# A lower bound that keeps the on-site repulsion, by freezing one spin at a time: one N–N σ bond and one N–S σ bond of the molecule OCNN=S

The molecule CH₄N₂OS (SMILES OCNN=S, with its heavy atoms numbered from the left). Bond lengths in Å: N3–N4 1.30; N4–S 1.57. We keep 4 electrons in 4 atom-centred combinations of RHF/6-31G orbitals, and freeze the other 44. They are 1 = sp(N3→N4), 2 = sp(N4→N3), 3 = sp(N4→S), 4 = sp(S→N4). Only the Coulomb integrals (pp|qq) and the larger exchange integrals (pq|pq) are kept, and the mean field of the others is included in h.

H = Σ h_pq E_pq + ½ Σ (pq|rs) (E_pq E_rs − δ_qr E_ps), where E_pq = a†_p↑ a_q↑ + a†_p↓ a_q↓. It is defined by these rounded integrals, in units of 10 millihartree, with h_pq = h_qp and (pq|rs) = (qp|rs) = (rs|pq). Any others are zero.
h11 = −203, h22 = −245, h33 = −260, h44 = −148, h12 = −59, h13 = −10, h14 = −9, h23 = −14, h24 = −1, h34 = −44
(11|11) = 95, (11|22) = 57, (11|33) = 42, (11|44) = 25, (22|22) = 96, (22|33) = 75, (22|44) = 35, (33|33) = 95, (33|44) = 45, (44|44) = 56
(23|23) = 7

Proved bounds are rounded outwards, gaps and percentages come from the printed bounds, and a number after “at most” is rounded up. Means, estimates and other approximate numbers below are rounded one at a time, so a list of them can miss its exact total in the last digit, and one that shows as zero may just be small.

The aim is to bound the lowest energy E of 4 electrons from below, by an argument whose matrices have only one row for each orbital. Write n1 = E_11, T12 = E_12 + E_21 and so on, and |A|² = A†A.

## A trial state

For an upper bound use a Gutzwiller state ψ. Start from the determinant with these molecular orbitals, given as unnormalized combinations of orbitals 1 to 4:
two electrons in each of (50, 42, 1, −3) and (1, 0, 50, 41)
Expand it in occupations of the original orbitals, and multiply each term by g_p for every doubly occupied p, with g = (0.75, 1, 1, 0.7).
Summing exactly over its 36 determinants gives, for the occupations and the main hops,
⟨n1⟩ ≈ 1.02, ⟨n2⟩ ≈ 0.97, ⟨n3⟩ ≈ 1.30, ⟨n4⟩ ≈ 0.70, ⟨T12⟩ ≈ 1.97, ⟨T13⟩ ≈ 0.10, ⟨T14⟩ ≈ −0.09, ⟨T23⟩ ≈ 0.05, ⟨T34⟩ ≈ 1.88
The one-electron part of H has the mean −1088.50 and the repulsion 327.33, both rounded up, so E ≤ −761.17.

## Dropping the fluctuations

Measure the charges from round values near their means, δn = n − (1, 1, 1.3, 0.7), and let W = ½ Σ (pp|qq) δn_p δn_q, summed over all p and q. Each exchange integral contributes ½ (pq|pq)(T_pq² − n_p − n_q) to H. Centre its square in the same way, and let
X = 3.5(T23 − 0.1)²
Then
H − W − X = −481.58 − 26.4 n1 − 21.5 n2 − 39 n3 − 18.3 n4 − 59 T12 − 10 T13 − 9 T14 − 13.3 T23 − T24 − 44 T34
Call the matrix of this one-electron operator F. Its eigenvalues, rounded down and checked exactly, are −96.48, −60.62, 15 and 36.88. The Coulomb matrix (pp|qq) is positive definite, so dropping W and X and filling the lowest levels gives Onsager's bound, E ≥ −481.58 − 2·96.48 − 2·60.62 = −795.78.

That is about 34.61 below the upper bound, and ⟨W⟩ in ψ accounts for 28.28 of it, because hopping keeps the charges fluctuating:
⟨δn1²⟩ ≈ 0.43, ⟨δn2²⟩ ≈ 0.43, ⟨δn3²⟩ ≈ 0.38, ⟨δn4²⟩ ≈ 0.38

## How much on-site repulsion can be kept

The next argument can handle on-site terms ½ u_p δn_p², so take as much of them out of W as leaves the rest a sum of squares. Then Σ u_p c_p² can't exceed Σ (pp|qq) c_p c_q for any charges c that add up to zero. The tightest limits from moving one charge between two orbitals, along with the tightest for each orbital, are
u1 + u2 ≤ 77, u2 + u3 ≤ 41, u3 + u4 ≤ 61
W is smallest on a pattern of charges near c = (1, −3, 3, −1), which gives the limit u1 + 9 u2 + 9 u3 + u4 ≤ 320.
Each unit of u_p gains about ½ ⟨δn_p²⟩, and the estimates here use unrounded values. Equal values can go up to about 15.9, for an estimated gain of 13.0. By this estimate, it is better to spend where the fluctuation is largest for its coefficient in these limits. Within the limits from every possible c, we maximize a weighted sum of the √(u_p + ū), where ū is the limit for equal values. We try weighting by the fluctuations, and then by how fast each u_p raises the next argument's bound, and keep the u with the higher bound. Tuning numerically gives
u = (40, 12, 7, 30), with an estimated gain of 18.3.
With these values, the rest of W is smallest on a pattern of charges near c = (−1, 1, −1, 1), which gives the limit u1 + u2 + u3 + u4 ≤ 92.
The δn add up to zero, so eliminate δn4 from W′ = W − ½ Σ u_p δn_p² and complete the square in each of the others in turn. The weights are about 16, 11 and 0.91, all positive, so W′ ≥ 0, and dropping it leaves a Hubbard model.

## Freezing one spin at a time

Let z_p = n_p − 1 and s_pσ = 2 a†_pσ a_pσ − 1, which is ±1. Then ½ u_p z_p² = Δ_p (1 + s_p↑ s_p↓), with Δ = u/4. Following Langer and Mattis, give half of this interaction to each spin. The up electrons then move in a potential ±Δ_p that the down electrons set:
K↑ = Σ M_pq (a†_p↑ a_q↑ − ½ δ_pq), with M_pq = f_pq + δ_pq Δ_p s_p↓,
and likewise for K↓. Off the diagonal, f = F. On it, f_pp = F_pp − u_p z̄_p − μ − v_p, where z̄ = z − δn is roughly the mean of z, and μ is a chemical potential, which is tuned, and usually puts zero between the filled and empty eigenvalues of f, or near a half-filled one. The terms v_p z_p are held back to cancel ones that the squares will produce, so v is adjusted to match those, both before and after the squares are rounded. Take
Δ = (10, 3, 1.75, 7.5)
z̄ = (0, 0, 0.3, −0.3)
μ = −24
v = (−0.3, 0.1, −0.5, 2.3)
Then f has the diagonal (−2.1, 2.4, −16.6, 12.4). The constant gains tr F + Σ Δ + ½ Σ u z̄² + μ Σ z, and becomes −481.58 − 105.2 + 22.25 + 1.665 = −562.865. So
H ≥ K↑ + K↓ − 562.865 − 0.3 z1 + 0.1 z2 − 0.5 z3 + 2.3 z4

For two vectors χ and φ, let C = Σ χ_p a_p↑ and B = Σ (Mφ)_p a_p↑. The s_p↓ commute with every a_q↑, so B†B + BB† is just |Mφ|², and the terms with six fermion operators cancel between these two squares:
|wC + B|² + |wC† − B†|² = w² |χ|² + |Mφ|² + w ([C†, B] + [B†, C])
If the χ and φ run over dual bases, the commutators add up to 4K↑. Since s² = 1, |Mφ|² = φ·Qφ + 2 Σ Δ_p φ_p (fφ)_p s_p↓, where Q = f² + Δ². So, dividing by 4w and adding the two spins,
K↑ + K↓ ≥ −Σ (w |χ|² + φ·Qφ/w)/2 − Σ r_p z_p, with r_p = Δ_p Σ φ_p (fφ)_p/w,
where the unlabelled sums run over the basis, and each member has its own w > 0. Call the first sum the cost. The lower triangle of Q, rounded, is
1: 3766
2: 124, 3674
3: 1368, 823, 2492
4: 406, 1101, 288, 2228

## Choosing the basis

The simplest choice makes χ = φ each orbital in turn, with w = √Q_pp. The cost is then about 61.4 + 60.6 + 49.9 + 47.2 = 219.1, which would give about −782.0 if the terms in z still cancelled. That wastes the off-diagonal part of Q. Replacing the basis vector φ⁽ᵏ⁾ by φ⁽ᵏ⁾ − x φ⁽ʲ⁾, and χ⁽ʲ⁾ by χ⁽ʲ⁾ + x χ⁽ᵏ⁾, keeps the bases dual. To second order it is best at x = Q_jk/(w_j (w_j + w_k)), where it gains Q_jk²/(2 w_j w_k (w_j + w_k)). These are the pairs with a Q_jk that is not rounded to zero, or the twelve largest if there are more, worked out from the unrounded Q.

| j, k | x | estimated gain |
| --- | --- | --- |
| 1, 2 | 0.02 | 0.02 |
| 1, 3 | 0.20 | 2.74 |
| 1, 4 | 0.06 | 0.26 |
| 2, 3 | 0.12 | 1.01 |
| 2, 4 | 0.17 | 1.97 |
| 3, 4 | 0.06 | 0.18 |

No basis can bring the cost below the trace of √Q, which is about 212.7. That is reached when Σ w χχᵀ = √Q, so take the χ from completing squares in √Q, which to first order gives the x above. We choose the basis before the last adjustment of v, and so with a Q slightly different from the one shown. The dual vectors φ form a triangular matrix. Round it to one decimal, move entries below its diagonal by 0.1 where that lowers the cost, and drop those that gain almost nothing. The χ are then the exact duals of the φ, and are shown rounded. Each w is near √(φ·Qφ/|χ|²), and each cost (w |χ|² + φ·Qφ/w)/2 is rounded up.

| φ | χ | φ·Qφ | w | cost |
| --- | --- | --- | --- | --- |
| (1, 0, 0, 0) | (1, 0, 0.2, 0.1) | 3766 | 60 | 62.89 |
| (0, 1, 0, 0) | (0, 1, 0.1, 0.2) | 3673.7 | 59 | 62.11 |
| (−0.2, −0.1, 1, 0) | (0, 0, 1, 0) | 1972.2 | 44 | 44.42 |
| (−0.1, −0.2, 0, 1) | (0, 0, 0, 1) | 1896 | 44 | 43.55 |

They give r ≈ (−0.25, 0.07, −0.53, 2.30). Since |z_p| ≤ 1, what is left of Σ (v_p − r_p) z_p is at least −0.11. Hence
E ≥ −562.865 − 62.89 − 62.11 − 44.42 − 43.55 − 0.11 = −775.945
which closes 57% of the gap between Onsager's bound and the upper bound.

## Where the slack is

The lower bound is at most 14.78 below the upper bound. Evaluating each nonnegative part in ψ shows where that slack lies.

| part | slack |
| --- | --- |
| W′, the repulsion that was dropped | 10.01 |
| X, the exchange squares | 3.53 |
| the squares of the first row | 0.12 |
| the squares of the second row | 0.35 |
| the squares of the third row | 0.43 |
| the squares of the fourth row | 0.19 |
| rounding, and the leftover terms in z | 0.14 |
| rounding of the total and of the rows above | 0.01 |

## Result

So, rounding outwards, −775.95 ≤ E ≤ −761.17 is proved for this Hamiltonian. The window is 14.78 wide (about 148 millihartree). Diagonalizing in floating point gives E ≈ −761.58, which isn't part of the proof.

# The same method for two Ge–H σ bonds of methylgermane with its Ge–H8 bond stretched to 1.70 Å

Methylgermane (CH₆Ge, SMILES C[GeH3]), with its Ge–H8 bond stretched from 1.49 to 1.70 Å. Bond lengths in Å: Ge–H7 1.49. We keep 4 electrons in 4 atom-centred combinations of RHF/def2-SVP orbitals, and freeze the other 40. They are 1 = sp(Ge→H7), 2 = s(H7), 3 = sp(Ge→H8), 4 = s(H8). Only the Coulomb integrals (pp|qq) and the larger exchange integrals (pq|pq) are kept, and the mean field of the others is included in h.

H = Σ h_pq E_pq + ½ Σ (pq|rs) (E_pq E_rs − δ_qr E_ps), where E_pq = a†_p↑ a_q↑ + a†_p↓ a_q↓. It is defined by these rounded integrals, in units of 5 millihartree, with h_pq = h_qp and (pq|rs) = (qp|rs) = (rs|pq). Any others are zero.
h11 = −247, h22 = −273, h33 = −249, h44 = −261, h12 = −58, h13 = −11, h14 = −6, h23 = −6, h24 = −3, h34 = −45
(11|11) = 90, (11|22) = 77, (11|33) = 73, (11|44) = 52, (22|22) = 155, (22|33) = 55, (22|44) = 40, (33|33) = 89, (33|44) = 72, (44|44) = 146
(13|13) = 8

The aim is to bound the lowest energy E of 4 electrons from below, by an argument whose matrices have only one row for each orbital.

## A trial state

For an upper bound use a Gutzwiller state ψ. Start from the determinant with these molecular orbitals, given as unnormalized combinations of orbitals 1 to 4:
two electrons in each of (36, 50, 2, −1) and (2, −1, 34, 50)
Expand it in occupations of the original orbitals, and multiply each term by g_p for every doubly occupied p, with g = (1, 0.7, 1, 0.6).
Summing exactly over its 36 determinants gives, for the occupations and the main hops,
⟨n1⟩ ≈ 0.88, ⟨n2⟩ ≈ 1.12, ⟨n3⟩ ≈ 0.90, ⟨n4⟩ ≈ 1.10, ⟨T12⟩ ≈ 1.95, ⟨T13⟩ ≈ 0.15, ⟨T34⟩ ≈ 1.92
The one-electron part of H has the mean −1235.35 and the repulsion 402.33, both rounded up, so E ≤ −833.02.

## Dropping the fluctuations

Measure the charges from round values near their means, δn = n − (0.9, 1.1, 0.9, 1.1), and let W = ½ Σ (pp|qq) δn_p δn_q, summed over all p and q. Each exchange integral contributes ½ (pq|pq)(T_pq² − n_p − n_q) to H. Centre its square in the same way, and let
X = 4(T13 − 0.2)²
Then
H − W − X = −615.73 − 7.4 n1 − 17.2 n2 − 12 n3 − 17.8 n4 − 58 T12 − 9.4 T13 − 6 T14 − 6 T23 − 3 T24 − 45 T34
Its eigenvalues, rounded down and checked exactly, are −78.42, −52.35, 30.3 and 46.05. The Coulomb matrix (pp|qq) is positive definite, so dropping W and X and filling the lowest levels gives Onsager's bound, E ≥ −615.73 − 2·78.42 − 2·52.35 = −877.27.

That is about 44.25 below the upper bound, and ⟨W⟩ in ψ accounts for 35.65 of it, because hopping keeps the charges fluctuating:
⟨δn1²⟩ ≈ 0.41, ⟨δn2²⟩ ≈ 0.41, ⟨δn3²⟩ ≈ 0.37, ⟨δn4²⟩ ≈ 0.37

## How much on-site repulsion can be kept

The next argument can handle on-site terms ½ u_p δn_p², so take as much of them out of W as leaves the rest a sum of squares. Then Σ u_p c_p² can't exceed Σ (pp|qq) c_p c_q for any charges c that add up to zero. The tightest limits from moving one charge between two orbitals, along with the tightest for each orbital, are
u1 + u2 ≤ 91, u1 + u3 ≤ 33, u3 + u4 ≤ 91
W is smallest on a pattern of charges near c = (4, −1, −4, 1), which gives the limit 16 u1 + u2 + 16 u3 + u4 ≤ 413.
Equal values can go up to about 12.0, for an estimated gain of 9.4. Tuning numerically gives
u = (2, 76, 2, 78), with an estimated gain of 30.8.
With these values, the rest of W is smallest on a pattern of charges near c = (−3, 2, 3, −2), which gives the limit 9 u1 + 4 u2 + 9 u3 + 4 u4 ≤ 677.
The δn add up to zero, so eliminate δn4 from W′ = W − ½ Σ u_p δn_p² and complete the square in each of the others in turn. The weights are about 26, 6.5 and 1.2, all positive, so W′ ≥ 0, and dropping it leaves a Hubbard model.

## Freezing one spin at a time

Take
Δ = (0.5, 19, 0.5, 19.5)
z̄ = (−0.1, 0.1, −0.1, 0.1)
μ = −11
v = (0.1, −2.1, 0.1, −2.7)
Then f has the diagonal (3.7, −11.7, −0.9, −11.9). The constant gains tr F + Σ Δ + ½ Σ u z̄² + μ Σ z, and becomes −615.73 − 54.4 + 39.5 + 0.79 = −629.84. So
H ≥ K↑ + K↓ − 629.84 + 0.1 z1 − 2.1 z2 + 0.1 z3 − 2.7 z4

The lower triangle of Q, rounded, is
1: 3502
2: 538, 3907
3: 592, 756, 2150
4: 646, 689, 650, 2592

## Choosing the basis

The simplest choice makes χ = φ each orbital in turn, with w = √Q_pp. The cost is then about 59.2 + 62.5 + 46.4 + 50.9 = 219.0, which would give about −848.8 if the terms in z still cancelled. That wastes the off-diagonal part of Q. These are the pairs with a Q_jk that is not rounded to zero, or the twelve largest if there are more, worked out from the unrounded Q.

| j, k | x | estimated gain |
| --- | --- | --- |
| 1, 2 | 0.07 | 0.32 |
| 1, 3 | 0.09 | 0.60 |
| 1, 4 | 0.10 | 0.63 |
| 2, 3 | 0.11 | 0.91 |
| 2, 4 | 0.10 | 0.66 |
| 3, 4 | 0.14 | 0.92 |

No basis can bring the cost below the trace of √Q, which is about 215.5. That is reached when Σ w χχᵀ = √Q, so take the χ from completing squares in √Q, which to first order gives the x above.

| φ | χ | φ·Qφ | w | cost |
| --- | --- | --- | --- | --- |
| (1, 0, 0, 0) | (1, 0.1, 0.11, 0.12) | 3502.3 | 58 | 60.26 |
| (−0.1, 1, 0, 0) | (0, 1, 0.1, 0.11) | 3834 | 61 | 62.61 |
| (−0.1, −0.1, 1, 0) | (0, 0, 1, 0.1) | 1965.8 | 44 | 44.56 |
| (−0.1, −0.1, −0.1, 1) | (0, 0, 0, 1) | 2328.1 | 48 | 48.26 |

They give r ≈ (0.08, −2.06, 0.05, −2.64). Since |z_p| ≤ 1, what is left of Σ (v_p − r_p) z_p is at least −0.17. Hence
E ≥ −629.84 − 60.26 − 62.61 − 44.56 − 48.26 − 0.17 = −845.7
which closes 71% of the gap between Onsager's bound and the upper bound.

## Where the slack is

The lower bound is at most 12.68 below the upper bound.

| part | slack |
| --- | --- |
| W′, the repulsion that was dropped | 4.81 |
| X, the exchange squares | 3.94 |
| the squares of the first row | 0.92 |
| the squares of the second row | 0.76 |
| the squares of the third row | 1.30 |
| the squares of the fourth row | 0.78 |
| rounding, and the leftover terms in z | 0.17 |

## Result

So −845.70 ≤ E ≤ −833.02 is proved for this Hamiltonian. The window is 12.68 wide (about 63 millihartree). Diagonalizing in floating point gives E ≈ −833.19, which isn't part of the proof.